Barta's rule for the spin-1/2 XXZ model on a graph of six sites and eleven bonds

The bonds ⟨ij⟩ are 1–2, 1–3, 1–4, 2–3, 2–4, 2–5, 3–4, 3–5, 4–5, 4–6, 5–6. H = Σ J [SᵢˣSⱼˣ + SᵢʸSⱼʸ + Δ SᵢᶻSⱼᶻ], in the sector whose total Sᶻ is N below its maximum. Does Barta's rule, that E₀ ≥ min Hψ/ψ for positive ψ, apply to the lowest level E₀ of the sector named? Enclose that level.
  N = 3; J = 4; Δ = 3; even under the site swap (2 3) and odd under ↑ ↔ ↓

Bounds are rounded outwards (lower ones down, upper ones up). Percentages come from the rounded numbers as printed.

The amplitudes (with their weights) are ψ₁ on ↓↓↓↑↑↑ (2), ψ₂ on ↓↓↑↓↑↑ (4), ψ₃ on ↓↓↑↑↓↑ (4), ψ₄ on ↓↓↑↑↑↓ (4), ψ₅ on ↓↑↑↓↓↑ (2), ψ₆ on ↓↑↑↓↑↓ (2), ψ₇ on ↓↑↑↑↓↓ (2). The weight w counts the configurations that share an amplitude, up to a sign. H is symmetric for the squared norm Σ wψ², and ⟨H⟩ = Σ wψ(Hψ)/Σ wψ². Now
  (Hψ)₁ = 3ψ₁ + 4ψ₂ + 4ψ₃ − 2ψ₇
  (Hψ)₂ = 2ψ₁ − ψ₂ + 2ψ₃ + 2ψ₄ + 2ψ₅ − 2ψ₇
  (Hψ)₃ = 2ψ₁ + 2ψ₂ − 7ψ₃ + 2ψ₅ − 2ψ₆
  (Hψ)₄ = 2ψ₂ − 7ψ₄ − 2ψ₅ + 2ψ₆ + 2ψ₇
  (Hψ)₅ = 4ψ₂ + 4ψ₃ − 4ψ₄ − 15ψ₅ + 2ψ₆ + 2ψ₇
  (Hψ)₆ = −4ψ₃ + 4ψ₄ + 2ψ₅ − 3ψ₆ + 2ψ₇
  (Hψ)₇ = −2ψ₁ − 4ψ₂ + 4ψ₄ + 2ψ₅ + 2ψ₆ − 9ψ₇
The rule needs every off-diagonal element of H to be negative or zero. Around ψ₂ → ψ₁ → ψ₃ → ψ₂ the elements are 2, 4, 2. An odd number are positive, and changing the signs of amplitudes keeps the elements' product. So they cannot all be made negative, and the rule does not apply.

For an upper bound, ψ = (0, −2, −2, 3, 11, −2, −4) has Hψ = (−8, 34, 36, −59, −205, 40, 74) and ⟨H⟩ = (−272 − 288 − 708 − 4510 − 160 − 592)/(16 + 16 + 36 + 242 + 8 + 32) = −653/35 ≤ −18.6571. Yet (1, 3, 1, 3, 1, 3, 1) goes to (17, 7, −3, −9, −3, 3, −3), from which the rule would give the false E₀ ≥ −3.

Making every off-diagonal element negative can only lower E₀, as replacing ψ by |ψ| shows, and then the rule holds. That matrix maps (2, 3, 4, 4, 12, 4, 6) to (−34, −59, −70, −78, −244, −80, −118), so E₀ ≥ −61/3 ≥ −20.3334. Completing squares keeps the signs:
  ⟨ψ|H + 19|ψ⟩ = (4/11)(11ψ₁ + 2ψ₂ + 2ψ₃ − ψ₇)² + (4/3)(ψ₂ + 6ψ₄ − ψ₅ + ψ₆ + ψ₇)² + (4/15)(7ψ₂ + 6ψ₃ + 5ψ₅ + 4ψ₆ + 4ψ₇)² + (4/165)(−11ψ₂ − 18ψ₃ + 33ψ₆ − 2ψ₇)² + (1/55)(−13ψ₂ + 40ψ₃ − 9ψ₇)² + (1/2805)(−281ψ₂ + 187ψ₇)² + (4112/187)ψ₂² ≥ 0,
so E₀ ≥ −19.

Hence −19 ≤ E₀ ≤ −18.6571, a gap of 9.4% of the trial energy's depth below the best unsymmetrized configuration (at −15). Numerically (uncertified) E₀ ≈ −18.6915, so the lower bound has 90% of the slack.